Four protons and five neutrons in the 0d5/2 shell with a schematic force: bounds on the lowest I = 5/2, T = 1/2 level

Four protons and five neutrons occupy one j = 5/2 orbit, a finite basis of 12 states. In MeV,
H = −3 n₀ − n₁ + 3 n₃ + 3 n₄ − 3 n₅,
where n_J counts the pairs of angular momentum J = 0, …, 5 (isospin 1 for even J, 0 for odd). Bound E, the lowest of the two levels with total spin I = 5/2 and isospin T = 1/2.

After allowing for any numerical error, bounds are rounded outwards (lower ones down, upper ones up). Gaps and percentages come from the printed numbers.

⟨H⟩ depends only on the mean n_J ≥ 0, so minimizing it under any conditions that every state obeys bounds E from below. There are 9·8/2 = 36 pairs, so E ≥ 36·(−3) = −108. Written as a sum over pairs, T² fixes Y = n₀ + n₂ + n₄ at T(T + 1)/2 + 3·9·7/8 = 24. Likewise I² fixes X = 2 n₁ + 6 n₂ + 12 n₃ + 20 n₄ + 30 n₅ at I(I + 1) + 9·7·j(j + 1) = 35/4 + 2205/4 = 560. These sum rules give −48.00, at n₀ = 14, n₄ = 10 and n₅ = 12.

The square of the rank-k multipole operator (k = 2, …, 5) can't be negative. Recoupled into pairs, it is G_k = 9 + 2 Σ R_k(J) n_J ≥ 0, with R_k(J) = −6(−1)^J{5/2 5/2 J; 5/2 5/2 k} (a 6j symbol). The isovector one (k ≥ 1) is G′_k = 27 + 2 (Σ_(J even) − 3 Σ_(J odd)) R_k(J) n_J ≥ 0. The three holes form pairs too. In a channel of w = 2J + 1 (singlet) or 3(2J + 1) (triplet) states, reordering the operators counts h_J = n_J + w(1 − 2·9/12) ≥ 0 of them, so n₀ ≥ 3/2, n₁ ≥ 3/2, n₂ ≥ 15/2, n₃ ≥ 7/2, n₄ ≥ 27/2 and n₅ ≥ 11/2. The SO(5) quasi-spin Casimir gives n₀ = [(9 − v)(9 − v)/4 + t(t + 1) − 3/4]/6 at seniority v and reduced isospin t. State counting allows (v, t) = (1, 1/2) and (3, 1/2), with n₀ = 8/3 and 3/2, so n₀ ≤ 8/3.

Of these 16 inequalities the minimum violates ten. Each step imposes the violated one that raises the bound most. Only the closest runners-up are named, and bounds come from the unrounded minima.
1. G′₁ = 27 − (70 n₀ − 186 n₁ + 46 n₂ − 66 n₃ − 10 n₄ + 150 n₅)/35 is −347/7 there. Imposing G′₁ ≥ 0 gives E ≥ −7.73, at n₀ = 549/64, n₁ ≈ 3.87, n₄ = 987/64 and n₅ ≈ 8.13. In its place, n₃ ≥ 7/2 would give −8.10, G₅ (which was −19) would give −8.27 and n₄ ≥ 27/2 would give −22.00.
2. Imposing n₃ ≥ 7/2 gives E ≥ 8.77, at n₀ = 549/64, n₁ ≈ 1.62, n₃ = 7/2, n₄ = 987/64 and n₅ ≈ 6.88. In its place, G′₅ (which was −7.6) would give 5.29, G₃ (which was −23) would give 3.12 and n₀ ≤ 8/3 would give 2.41.
3. Imposing n₀ ≤ 8/3 gives E ≥ 18.91, at n₀ = 8/3, n₁ ≈ 1.62, n₂ ≈ 8.44, n₃ = 7/2, n₄ ≈ 12.89 and n₅ ≈ 6.88. In its place, G₅ (which was −5.7) would give 18.56.
4. Imposing n₄ ≥ 27/2 gives E ≥ 21.35, at n₀ = 8/3, n₁ = 27/14, n₂ = 47/6, n₃ = 7/2, n₄ = 27/2 and n₅ = 46/7.
Now all 16 hold, and G′₁ is no longer tight. The linear program's multipliers give a certificate, in which no term after the first is negative in this sector. Using Σ n_J = 36,
H = 299/14 + (33/7) h₃ + (24/7) (8/3 − n₀) + 4 h₄ + (9/7) (Y − 24) − (1/14) (X − 560) ≥ 299/14.
Leaving out one group at a time, the linear program falls to 11.82 without the hole pairs and to 20.21 without seniority, and can spare the G′_k, the even-rank G_k or the odd-rank G_k.

Trial states in this sector bound E from above. The one of seniority 1, with n_J ≈ 2.67, 1.71, 7.62, 4.00, 13.71, 6.29, gives E ≤ 24.58. One of greatest G₂, with n_J ≈ 2.48, 1.93, 8.00, 3.57, 13.52, 6.50, gives E ≤ 22.40. The best I = 5/2, T = 1/2 vector in 9 determinants (10 ms), with n_J ≈ 2.45, 1.95, 8.04, 3.55, 13.51, 6.50, gives E ≤ 22.38. The best vector's excess of 1.03 MeV over 21.35 comes from the certificate's terms (multiplier times value in the unrounded state), led by (24/7)·0.218 for (8/3 − n₀) (73%), (33/7)·0.0477 for h₃ (22%) and 4·0.0101 for h₄ (4%). The other 1% is rounding.

For O of the form a†a†a† (T1) or a†a†a (T2), the three-body terms of O†O + OO† ≥ 0 cancel, which leaves 25 matrix conditions on the n_J, of size ≤ 6. Step 4 satisfies them all, so they gain nothing.
conditions | E ≥ | gap | time
sum rules | −48.00 | 945% | <1 ms
linear program | 21.35 | 14% | 2 ms
+ T1 | 21.35 | 14% | 20 ms
+ T2 | 21.35 | 14% | 40 ms
Gaps to the upper bound are shares of the 7.45 MeV of binding below 29.83, the mean energy of all T = 1/2 states. So 21.35 ≤ E ≤ 22.38 MeV.

Nearby spins have these numbers of levels, two lower bounds and upper bound.
I | levels | linear program | + T1, T2 | E ≤
1/2 | 1 | 25.92 | 25.92 | 33.01
3/2 | 1 | 25.71 | 25.71 | 31.42
5/2 | 2 | 21.35 | 21.35 | 22.38
7/2 | 2 | 24.85 | 24.85 | 25.89
9/2 | 1 | 24.21 | 24.50 | 27.47
11/2 | 1 | 25.71 | 26.03 | 32.84
13/2 | 1 | 28.50 | 28.50 | 28.51
The lowest T = 1/2 level lies at or below 22.38. Run on all 7 possible spins, the linear program proves that it has I = 5/2, the least bound among the rest being 24.21 at I = 9/2.